Spectral gap of a quantum graph with twelve vertices and 20 wires

The wires are AB, AD, AL, BC, BD, BE, CH, CL, DF, DG, EG, EK, FH, FI, GI, GJ, HJ, IK, JL, KL of length 1. The Hamiltonian is −d²/dx², with ψ continuous and outgoing slopes that add up to zero at each vertex, so λ₁ = 0. Bound the gap λ₂. Then enclose the next levels.

Bounds are rounded outwards (lower ones down, upper ones up). Percentages and ratios come from the printed bounds.

No single cut disconnects the graph, so rearrangement compares it with a ring of the same length 20: λ₂ ≥ π²/100 ≥ 0.0986.

From above, take ψ linear on each wire, with A = −6, B = −5, C = −8, D = −1, E = 5, F = 3, G = 6, H = −4, I = 10, J = −1, K = 7, L = −4.

wire | ℓ | ∫ψ′² | ∫ψ | ∫ψ²
AB | 1 | 1 | −11/2 | 91/3
AD | 1 | 25 | −7/2 | 43/3
AL | 1 | 4 | −5 | 76/3
BC | 1 | 9 | −13/2 | 43
BD | 1 | 16 | −3 | 31/3
BE | 1 | 100 | 0 | 25/3
CH | 1 | 16 | −6 | 112/3
CL | 1 | 16 | −6 | 112/3
DF | 1 | 16 | 1 | 7/3
DG | 1 | 49 | 5/2 | 31/3
EG | 1 | 1 | 11/2 | 91/3
EK | 1 | 4 | 6 | 109/3
FH | 1 | 49 | −1/2 | 13/3
FI | 1 | 49 | 13/2 | 139/3
GI | 1 | 16 | 8 | 196/3
GJ | 1 | 49 | 5/2 | 31/3
HJ | 1 | 9 | −5/2 | 7
IK | 1 | 9 | 17/2 | 73
JL | 1 | 9 | −5/2 | 7
KL | 1 | 121 | 3/2 | 37/3
all | 20 | 568 | 1 | 1534/3

With its mean removed, λ₂ ≤ 568/(1534/3 − 1²/20) = 34080/30677 ≤ 1.111.

On all such functions, ∫ψ′² − 1.08∫ψ² has the diagonal (1.92, 2.56, 1.92, 2.56, 1.92, 1.92, 2.56, 1.92, 1.92, 1.92, 1.92, 2.56) and the off-diagonals −1.18 for ℓ = 1. Of its pivots 1.92, 1.83, 1.16, −1.44, 3.52, 2.10, 3.20, 0.958, 1.07, 0.748, 0.442, 0.585, one is negative, so these functions' gap exceeds 1.08. The rest of a general ψ vanishes at the vertices, adds its energy without a cross term, and costs at least π². By Cauchy–Schwarz, 1/λ₂ ≤ 1/1.08 + 1/π², so λ₂ ≥ 0.9734. Dividing the wires into equal elements, the same two arguments give:

length | nodes | lower | upper | width/upper | time
1 | 12 | 0.99 | 1.11 | 11% | 1 ms
1/2 | 32 | 1.015 | 1.043 | 2.7% | 2 ms
1/4 | 72 | 1.0192 | 1.0260 | 0.66% | 3 ms
1/8 | 152 | 1.0201 | 1.0219 | 0.18% | 20 ms

On a wire of length ℓ, a solution of energy k² is fixed by its end values, which allows an exact count. The number of levels below k² is Σ⌊kℓ/π⌋ plus the number of negative Gaussian pivots of the vertex matrix with diagonal Σ cot kℓ and off-diagonals −1/sin kℓ.

Here every kℓ is below π, so only the pivots count.

k | pivots, A to L | count
1.0101 | 1.88, 1.77, 1.10, −1.81, 3.21, 2.01, 3.05, 0.878, 0.970, 0.574, 0.304, 0.0057 | 1
1.0102 | 1.88, 1.77, 1.10, −1.81, 3.21, 2.01, 3.05, 0.877, 0.969, 0.572, 0.302, −0.0010 | 2

The count alone gives 1.02030 ≤ λ₂ ≤ 1.02051, and its lower bound is 10 times the first one.

The same count encloses the next levels, here beside Friedlander's lower bound (nπ/40)² and the levels ((n − 1)π/20)² of an interval, which are no bound in general.

n | Friedlander | interval | lower | upper
3 | 0.0555 | 0.0987 | 1.085 | 1.086
4 | 0.0986 | 0.222 | 1.285 | 1.286
5 | 0.154 | 0.395 | 1.782 | 1.783
6 | 0.222 | 0.617 | 1.903 | 1.904
7 | 0.302 | 0.888 | 2.877 | 2.878
8 | 0.394 | 1.21 | 3.468 | 3.469
9 | 0.499 | 1.58 | 3.971 | 3.972
10 | 0.616 | 2.00 | 4.095 | 4.097
11 | 0.746 | 2.47 | 6.182 | 6.183
12 | 0.888 | 2.99 | 6.504 | 6.506